A ground-state mean from energy bounds: a cluster–Ising model on a square

Each site has a spin ½ with Pauli matrices X, Y, Z, and a string is a product of these. Enclose ⟨O⟩ in any ground state, for
  (a) H = −3X₁Z₂Z₄ − 3Z₁X₂Z₃ − 3Z₂X₃Z₄ − 3Z₁Z₃X₄ + Z₁Z₂ + Z₁Z₄ + Z₂Z₃ + Z₃Z₄
    O = −Z₁Z₂ − Z₁Z₄ − Z₂Z₃ − Z₃Z₄
  (b) H = −X₁Z₂Z₄ − Z₁X₂Z₃ − Z₂X₃Z₄ − Z₁Z₃X₄ − 3Y₁Y₂ − 3Y₁Y₄ − 3Y₂Y₃ − 3Y₃Y₄
    O = Z₁X₂Z₃ + Z₂X₃Z₄
  (c) H = −4X₁Z₂Z₄ − 2Z₁X₂Z₃ − 2Z₂X₃Z₄ − 2Z₁Z₃X₄ − X₁X₂ − X₁X₄ − 3X₂X₃ − 3X₃X₄
    O = X₁Z₂Z₄

Bounds are rounded outwards (lower ones down, upper ones up). Percentages come from the rounded numbers as printed.

(a) For an upper bound, take the state with Z₁X₂Z₃ = Z₁Z₃X₄ = X₁Z₂Z₄ = Z₂X₃Z₄ = 1. Only products of the fixed strings have nonzero means, so ⟨Z₁Z₂⟩ = ⟨Z₁Z₄⟩ = ⟨Z₂Z₃⟩ = ⟨Z₃Z₄⟩ = 0. This gives ⟨H⟩ = −3 − 3 − 3 − 3 = −12.

If K = H + λO has ⟨K⟩ ≥ L in every state, then in a ground state λ⟨O⟩ is at least L minus the trial energy.

For λ = 1, K = −3X₁Z₂Z₄ − 3Z₁X₂Z₃ − 3Z₂X₃Z₄ − 3Z₁Z₃X₄. On any set of mutually anticommuting strings P, Σ⟨P⟩² ≤ 1, because the operator Σ⟨P⟩P has the mean Σ⟨P⟩² and squares to that same number. These inequalities can be added with weights. The weighted sets
  1 × {Z₁X₂Z₃}
  1 × {Z₁Z₃X₄}
  1 × {X₁Z₂Z₄}
  1 × {Z₂X₃Z₄}
add up to ⟨X₁Z₂Z₄⟩² + ⟨Z₁X₂Z₃⟩² + ⟨Z₂X₃Z₄⟩² + ⟨Z₁Z₃X₄⟩² ≤ 4. By Cauchy–Schwarz, with each squared coupling divided by its coefficient in that sum,
  ⟨K⟩² ≤ 4·(9 + 9 + 9 + 9) = 144,
so ⟨O⟩ ≥ (−√144 + 12) ≥ 0.000.

For λ = −3/2, K = −3X₁Z₂Z₄ − 3Z₁X₂Z₃ − 3Z₂X₃Z₄ − 3Z₁Z₃X₄ + (5/2)Z₁Z₂ + (5/2)Z₁Z₄ + (5/2)Z₂Z₃ + (5/2)Z₃Z₄. The weighted sets
  1 × {Z₁X₂Z₃, Z₂Z₃}
  1 × {Z₁Z₃X₄, Z₁Z₄}
  1 × {X₁Z₂Z₄, Z₁Z₂}
  1 × {Z₂X₃Z₄, Z₃Z₄}
add up to ⟨X₁Z₂Z₄⟩² + ⟨Z₁X₂Z₃⟩² + ⟨Z₂X₃Z₄⟩² + ⟨Z₁Z₃X₄⟩² + ⟨Z₁Z₂⟩² + ⟨Z₁Z₄⟩² + ⟨Z₂Z₃⟩² + ⟨Z₃Z₄⟩² ≤ 4. By Cauchy–Schwarz,
  ⟨K⟩² ≤ 4·(9 + 9 + 9 + 9 + (25/4)/1 + (25/4)/1 + (25/4)/1 + (25/4)/1) = 244,
so ⟨O⟩ ≤ (√244 − 12)/(3/2) ≤ 2.414.

Hence 0.000 ≤ ⟨O⟩ ≤ 2.414, which is 30% of [−4, 4]. Numerically (uncertified) ⟨O⟩ ≈ 0.719.

(b) For an upper bound, take these blocks side by side (unnormalized, with Z = 1 on ↑):
  |↑⟩ − i|↓⟩ on site 1, with ⟨X₁⟩ = ⟨Z₁⟩ = 0, ⟨Y₁⟩ = −1
  5|↑↑↑⟩ + (1 − 5i)|↑↑↓⟩ + (1 − 5i)|↑↓↑⟩ − 5|↑↓↓⟩ + (1 − 5i)|↓↑↑⟩ − 5|↓↑↓⟩ − 5|↓↓↑⟩ + (−1 + 5i)|↓↓↓⟩ on sites 2, 3 and 4, with ⟨Y₂⟩ = ⟨Y₄⟩ = −50/51, ⟨X₂Z₃⟩ = ⟨Z₂Z₄⟩ = ⟨Z₃X₄⟩ = 0, ⟨Y₂Y₃⟩ = ⟨Y₃Y₄⟩ = 1, ⟨Z₂X₃Z₄⟩ = 10/51
A term's mean is the product of its parts' means in the blocks. This gives ⟨H⟩ = −10/51 − 3·(−1)·(−50/51) − 3·(−1)·(−50/51) − 3 − 3 = −616/51 ≤ −12.0784.

For λ = 1, K = −X₁Z₂Z₄ − Z₁Z₃X₄ − 3Y₁Y₂ − 3Y₁Y₄ − 3Y₂Y₃ − 3Y₃Y₄. The weighted sets
  2 × {Z₁Z₃X₄, Y₁Y₂}
  1 × {Z₁Z₃X₄, Y₂Y₃}
  1 × {X₁Z₂Z₄, Y₂Y₃}
  2 × {Y₁Y₄}
  2 × {X₁Z₂Z₄, Y₃Y₄}
add up to 3⟨X₁Z₂Z₄⟩² + 3⟨Z₁Z₃X₄⟩² + 2⟨Y₁Y₂⟩² + 2⟨Y₁Y₄⟩² + 2⟨Y₂Y₃⟩² + 2⟨Y₃Y₄⟩² ≤ 8. By Cauchy–Schwarz,
  ⟨K⟩² ≤ 8·(1/3 + 1/3 + 9/2 + 9/2 + 9/2 + 9/2) = 448/3,
so ⟨O⟩ ≥ (−√(448/3) + 12.0784) ≥ −0.142.

For λ = −2, K = −X₁Z₂Z₄ − 3Z₁X₂Z₃ − 3Z₂X₃Z₄ − Z₁Z₃X₄ − 3Y₁Y₂ − 3Y₁Y₄ − 3Y₂Y₃ − 3Y₃Y₄. The weighted sets
  1 × {Z₁Z₃X₄, Y₂Y₃}
  1 × {X₁Z₂Z₄, Y₂Y₃}
  2 × {Z₂X₃Z₄, Y₁Y₂}
  1 × {Z₁X₂Z₃, Y₁Y₄}
  1 × {Z₂X₃Z₄, Y₁Y₄}
  2 × {Z₁X₂Z₃, Y₃Y₄}
add up to ⟨X₁Z₂Z₄⟩² + 3⟨Z₁X₂Z₃⟩² + 3⟨Z₂X₃Z₄⟩² + ⟨Z₁Z₃X₄⟩² + 2⟨Y₁Y₂⟩² + 2⟨Y₁Y₄⟩² + 2⟨Y₂Y₃⟩² + 2⟨Y₃Y₄⟩² ≤ 8. By Cauchy–Schwarz,
  ⟨K⟩² ≤ 8·(1 + 9/3 + 9/3 + 1 + 9/2 + 9/2 + 9/2 + 9/2) = 208,
so ⟨O⟩ ≤ (√208 − 12.0784)/2 ≤ 1.172.

Hence −0.142 ≤ ⟨O⟩ ≤ 1.172, which is 33% of [−2, 2]. Numerically ⟨O⟩ ≈ 0.360.

(c) For an upper bound, start from the state with Z₁X₂Z₃ = Z₁Z₃X₄ = X₁Z₂Z₄ = Z₂X₃Z₄ = 1. With c = cos θ and s = sin θ, U = exp(iθG/2) has U†PU = cP + i·sPG if P anticommutes with G. Apply U for
  G = Y₂Z₄, c₁ = 4/5, s₁ = −3/5
Only products of the fixed strings have nonzero means in the starting state, so ⟨X₁Z₂Z₄⟩ = ⟨Z₁X₂Z₃⟩ = ⟨Z₂X₃Z₄⟩ = ⟨Z₁Z₃X₄⟩ = c₁ = 4/5, ⟨X₁X₂⟩ = ⟨X₁X₄⟩ = ⟨X₂X₃⟩ = ⟨X₃X₄⟩ = −s₁ = 3/5. This gives ⟨H⟩ = −4·(4/5) − 2·(4/5) − 2·(4/5) − 2·(4/5) − 3/5 − 3/5 − 3·(3/5) − 3·(3/5) = −64/5 = −12.8.

For λ = 1/2, K = −(7/2)X₁Z₂Z₄ − 2Z₁X₂Z₃ − 2Z₂X₃Z₄ − 2Z₁Z₃X₄ − X₁X₂ − X₁X₄ − 3X₂X₃ − 3X₃X₄. The weighted sets
  1 × {Z₁X₂Z₃, X₁X₂}
  4 × {Z₁X₂Z₃, X₂X₃}
  5 × {Z₁Z₃X₄, X₃X₄}
  5 × {X₁Z₂Z₄, X₂X₃}
  4 × {X₁Z₂Z₄, X₃X₄}
  2 × {Z₂X₃Z₄, X₁X₂}
  3 × {Z₂X₃Z₄, X₁X₄}
add up to 9⟨X₁Z₂Z₄⟩² + 5⟨Z₁X₂Z₃⟩² + 5⟨Z₂X₃Z₄⟩² + 5⟨Z₁Z₃X₄⟩² + 3⟨X₁X₂⟩² + 3⟨X₁X₄⟩² + 9⟨X₂X₃⟩² + 9⟨X₃X₄⟩² ≤ 24. By Cauchy–Schwarz,
  ⟨K⟩² ≤ 24·((49/4)/9 + 4/5 + 4/5 + 4/5 + 1/3 + 1/3 + 9/9 + 9/9) = 2314/15,
so ⟨O⟩ ≥ (−√(2314/15) + 12.8)/(1/2) ≥ 0.759.

For λ = −1/2, K = −(9/2)X₁Z₂Z₄ − 2Z₁X₂Z₃ − 2Z₂X₃Z₄ − 2Z₁Z₃X₄ − X₁X₂ − X₁X₄ − 3X₂X₃ − 3X₃X₄. The weighted sets
  1 × {Z₁X₂Z₃, X₁X₂}
  2 × {Z₁X₂Z₃, X₂X₃}
  3 × {Z₁Z₃X₄, X₃X₄}
  4 × {X₁Z₂Z₄, X₂X₃}
  3 × {X₁Z₂Z₄, X₃X₄}
  1 × {Z₂X₃Z₄, X₁X₂}
  2 × {Z₂X₃Z₄, X₁X₄}
add up to 7⟨X₁Z₂Z₄⟩² + 3⟨Z₁X₂Z₃⟩² + 3⟨Z₂X₃Z₄⟩² + 3⟨Z₁Z₃X₄⟩² + 2⟨X₁X₂⟩² + 2⟨X₁X₄⟩² + 6⟨X₂X₃⟩² + 6⟨X₃X₄⟩² ≤ 16. By Cauchy–Schwarz,
  ⟨K⟩² ≤ 16·((81/4)/7 + 4/3 + 4/3 + 4/3 + 1/2 + 1/2 + 9/6 + 9/6) = 1220/7,
so ⟨O⟩ ≤ (√(1220/7) − 12.8)/(1/2) ≤ 0.804.

Hence 0.759 ≤ ⟨O⟩ ≤ 0.804, which is 2.3% of [−1, 1]. Numerically ⟨O⟩ ≈ 0.781.